The saturation field of the spin-1 Heisenberg bond-alternating chain with three-site exchange

Each cell n ∈ ℤ has spins aₙ and bₙ of length 1 (ħ = 1), and

H = H₀ − h Sᶻ_total, with H₀ = Σₙ [aₙ·bₙ + 1.5 bₙ·aₙ₊₁ − 0.25 ({aₙ·bₙ, bₙ·aₙ₊₁} + {bₙ·aₙ₊₁, aₙ₊₁·bₙ₊₁})],

where braces are an anticommutator. Bracket h_sat, the least h at which the polarized state is a ground state.

Bounds and percentage ranges are rounded outwards (lower ends down, upper ends up). Excesses come from the printed numbers.

The polarized state has ⟨H₀⟩ = 1 + 1.5 × 1 − 2 × 0.25 × 2 = 1.5 per cell. A magnon (one spin lowered by a step) of momentum k costs an eigenvalue of h + T, where the Hermitian matrix T has

T_aa = −1 − 0.5 cos k, T_bb = −1 − 0.5 cos k, T_ab = 0.5 + e^(−ik).

With u = cos k, det(h + T) = h² − uh − 2h + 0.25u² − 0.25. This is h(h − 3) at k = 0 and h(h − 1) at k = π. Over all k, the largest root in h occurs at k = 0. Below it a magnon lowers the energy, so h_sat ≥ h₁ = 3, where det(h + T) = 0.25(u − 1)(u − 11).

N magnons that change H₀ by E prove h_sat ≥ −E/N. A site named twice is lowered twice. On Bloch sums of the magnon pairs a₁a₁, a₁b₁, b₁b₁ and b₁a₂ with momentum 0, H₀ changes by [[−3, 1, 0, 1.5], [1, −2, 1, −1], [0, 1, −3, 1.5], [1.5, −1, 1.5, −1.5]], with lowest level at most −5.3860, so h_sat ≥ 2.6930, not yet above h₁. Each row below limits the span from the first magnon to the last, in sites ordered a₁, b₁, a₂, …, which cramps the larger N.

N | greatest span | states | momentum | mean span | h_sat ≥ | above h₁?
2 | 48 | 98 | 0 | 1.3 | 3.4392 | yes
3 | 24 | 648 | 0 | 3.2 | 3.5222 | yes
4 | 12 | 860 | 0 | 4.8 | 3.5828 | yes
5 | 8 | 756 | 0 | 5.6 | 3.5842 | yes
6 | 6 | 432 | 0 | 5.2 | 3.3166 | yes

A matrix-product state of bond dimension 16 has ⟨H₀⟩ ≤ −3.28405 and ⟨Sᶻ⟩ ≥ 0.73217 per cell, which gives h_sat ≥ (1.5 + 3.28405)/(2 − 0.73217) ≥ 3.7734.

From above, H is the sum of the translates of

K = a₂·b₂ + (3/4) (b₁·a₂ + b₂·a₃) − (1/4) ({a₂·b₂, b₂·a₃} + {b₁·a₂, a₂·b₂}) − h[(1/2) (aᶻ₂ + aᶻ₃ + bᶻ₁ + bᶻ₂)],

whose polarized state lies below all its states with 1, 2, 3 and 4 magnons beyond h ≈ 3.303, 4.681, 4.461 and 3.587 respectively (no larger number needs more than the highest of these), so h_sat ≤ 4.681. Longer runs of sites, and added terms that cancel between translates, give these upper bounds:

best cluster tried of each length | equal shares | best terms added | excess over 3.7734 | time
b₁…a₃ | 4.681 | 3.930 | 4.2% | 0.1 s
a₁…a₃ | 4.366 | 3.859 | 2.3% | 0.3 s
b₁…a₄ | 4.259 | 3.841 | 1.8% | 1 s

So 3.7734 ≤ h_sat ≤ 3.841, which exceeds h₁ by 25.7 to 28.1%. The lower bound comes from the matrix-product state, and the upper from the row b₁…a₄, by separate certificates that are not printed.

With coupling g on {aₙ·bₙ, bₙ·aₙ₊₁} + {bₙ·aₙ₊₁, aₙ₊₁·bₙ₊₁}, and 2, 3 and 4 magnons kept within spans of only 32, 16 and 10 sites, which can understate or hide their binding:

g | h₁ | reached at | from 2 to 4 magnons | best upper bound on b₁…a₄
−0.125 | 4 | k = 0 | 4.0136 (N = 2) | 4.0614
−0.375 | 2 | k = 0 | 3.3549 (N = 4) | 3.8633
−0.5 | 1 | k = 0 | 3.1895 (N = 4) | 3.9880